Two-sided bounds on the ionization energies of SnSe

SnSe has a bond of 2.35 Å, with z pointing from Sn to Se. Ĥ is the Coulomb Hamiltonian of 10 electrons (46 more are frozen) in 8 orbitals: 10σ² 11σ² 12σ² 6π⁴ of Hartree–Fock (RHF) in def2-TZVP (whose core potential replaces a further 28 electrons, not counted in the labels), and the span of their 3 most occupied MP2 natural virtuals. Its rounded integrals define a finite-basis problem, not the continuum one. Energies are in eV, with totals counted from E(RHF) = −2613.252 Eh. The Fock levels are 10σ −23.00, 11σ −14.72, 12σ −9.37, 6π −9.00, 7π 2.60 and 13σ 7.73. Percentages are uncertified weights of vectors in excitations i → a of the RHF determinant (only the largest are listed).

ψ is the lowest of 328 ¹A₁ states (in C₂v). Bound the vertical ionization energies I₁ ≤ I₂ ≤ …, counted within each symmetry, to ²B₂ and ²A₁ states of SnSe⁺ in the same orbitals, with trial spaces of up to n + 1 holes and n particles (1h, 2h1p, …) and sharp floors under higher levels. Bounds are rounded outwards. Widths are taken from the printed bounds; other table entries, intermediate steps and diagnostics use unrounded values.

As exceptions, the intervals for I + ε and comparisons between bounds come from the printed numbers. In the tables, the Ritz value θ₁ is an upper bound, and so is rounded up.

A converged Temple bound fixes ψ's energy at −1.7288. Counted from there, Ritz values θ_j are upper bounds on I_j. Let W be the Gram matrix of their residuals, with W₁₁ = σ₁². Let β_m be level m + 1, rounded down after an untimed diagonalization and proved by a Cholesky factorization, so that I_(m+1) ≥ β_m. If θ_m < β_m, the eigenvalues of the m×m matrix θ_j δ_jk − W_jk/√((β_m − θ_j)(β_m − θ_k)) are lower bounds on I₁ to I_m (Lehmann; Temple for m = 1).

²B₂ has 588 states, beginning with 91% 6π hole, 86% 6π² → 7π, 88% 6π² → 7π and 78% 12σ² → 7π, and β₁ = 13.95, β₂ = 14.78 and β₃ = 14.84. The bare 6π hole has θ = 8.998 + 1.729, and 29% of its variance is from 2h1p terms; its largest part is 21% 12σ 6π² → 7π 13σ. At 4h3p, θ₁ = 8.862, θ₂ = 14.011, W₁₁ = 0.8628, W₂₂ = 1.975 and |W₁₂| = 0.3232. Temple gives I₁ ≥ 8.862 − 0.8628/(13.95 − 8.862) ≈ 8.69. For m = 2 the diagonal is 8.862 − 0.8628/5.918 = 8.72 and 14.011 − 1.975/0.769 = 11.44, and the coupling 0.3232/√(5.918×0.769) = 0.152, so I₁ ≥ 8.70 and I₂ ≥ 11.45.
space | size | ms | θ₁ | σ₁ | I₁ ≥ (m = 1) | I₁ ≥ (m = 2) | I₁ ≥ (m = 3) | I₂ without β₁
1h | 1 | 0.3 | 10.73 | 6.81 | −3.67 | – | – | –
2h1p | 20 | 0.6 | 9.87 | 4.99 | 3.77 | – | – | ≤ 15.98
3h2p | 117 | 1 | 9.04 | 2.66 | 7.58 | −7.74 | – | [7.82, 14.33]
4h3p | 320 | 4 | 8.87 | 0.929 | 8.69 | 8.70 | – | [11.45, 14.02]
5h4p | 506 | 10 | 8.846 | 0.437 | 8.808 | 8.813 | 8.813 | [13.81, 13.96]
6h5p | 578 | 14 | 8.8422 | 0.0701 | 8.8411 | 8.8413 | 8.8413 | [13.9494, 13.9546]
At 3h2p, m = 2 is 11 times looser than Temple.

²A₁ has 616 states, beginning with 91% 12σ hole, 46% 12σ 6π → 7π, 88% 12σ 6π → 7π and 90% 12σ 6π → 7π, and β₁ = 12.80, β₂ = 13.99 and β₃ = 14.26. The bare 12σ hole has θ = 9.366 + 1.729, and 33% of its variance is from 2h1p terms; its largest part is 28% 12σ 6π² → 7π². At 3h2p, Temple gives I₁ ≥ 9.255 − 2.651²/(12.80 − 9.255) ≈ 7.27.
space | size | ms | θ₁ | σ₁ | I₁ ≥ (m = 1) | I₁ ≥ (m = 2) | I₁ ≥ (m = 3)
1h | 3 | 0.7 | 11.10 | 7.10 | −18.48 | – | –
2h1p | 26 | 0.6 | 10.29 | 5.33 | −1.01 | – | –
3h2p | 129 | 1 | 9.26 | 2.65 | 7.27 | −4.47 | –
4h3p | 334 | 4 | 9.12 | 1.54 | 8.47 | 8.48 | 8.35
5h4p | 528 | 11 | 9.069 | 0.452 | 9.014 | 9.027 | 9.029
6h5p | 602 | 15 | 9.0656 | 0.206 | 9.0541 | 9.0568 | 9.0573
At 6h5p, m = 3 is 1.4 times as tight as Temple. At 3h2p, m = 2 is 6.9 times looser than Temple.

The best bounds, including those from β, compare with Koopmans' theorem (ε is the Fock level, as rounded) as follows, for the distinct tabulated levels enclosed to within 2 eV:
state | largest part | I | width/I | Koopmans' −ε | I + ε
1 ²B₂ | 91% 6π hole | [8.8413, 8.8422] | 0.010% | 9.00 | [−0.1587, −0.1578]
1 ²A₁ | 91% 12σ hole | [9.0573, 9.0656] | 0.092% | 9.37 | [−0.3127, −0.3044]
2 ²B₂ | 86% 6π² → 7π | [13.95, 13.9546] | 0.033% | – | –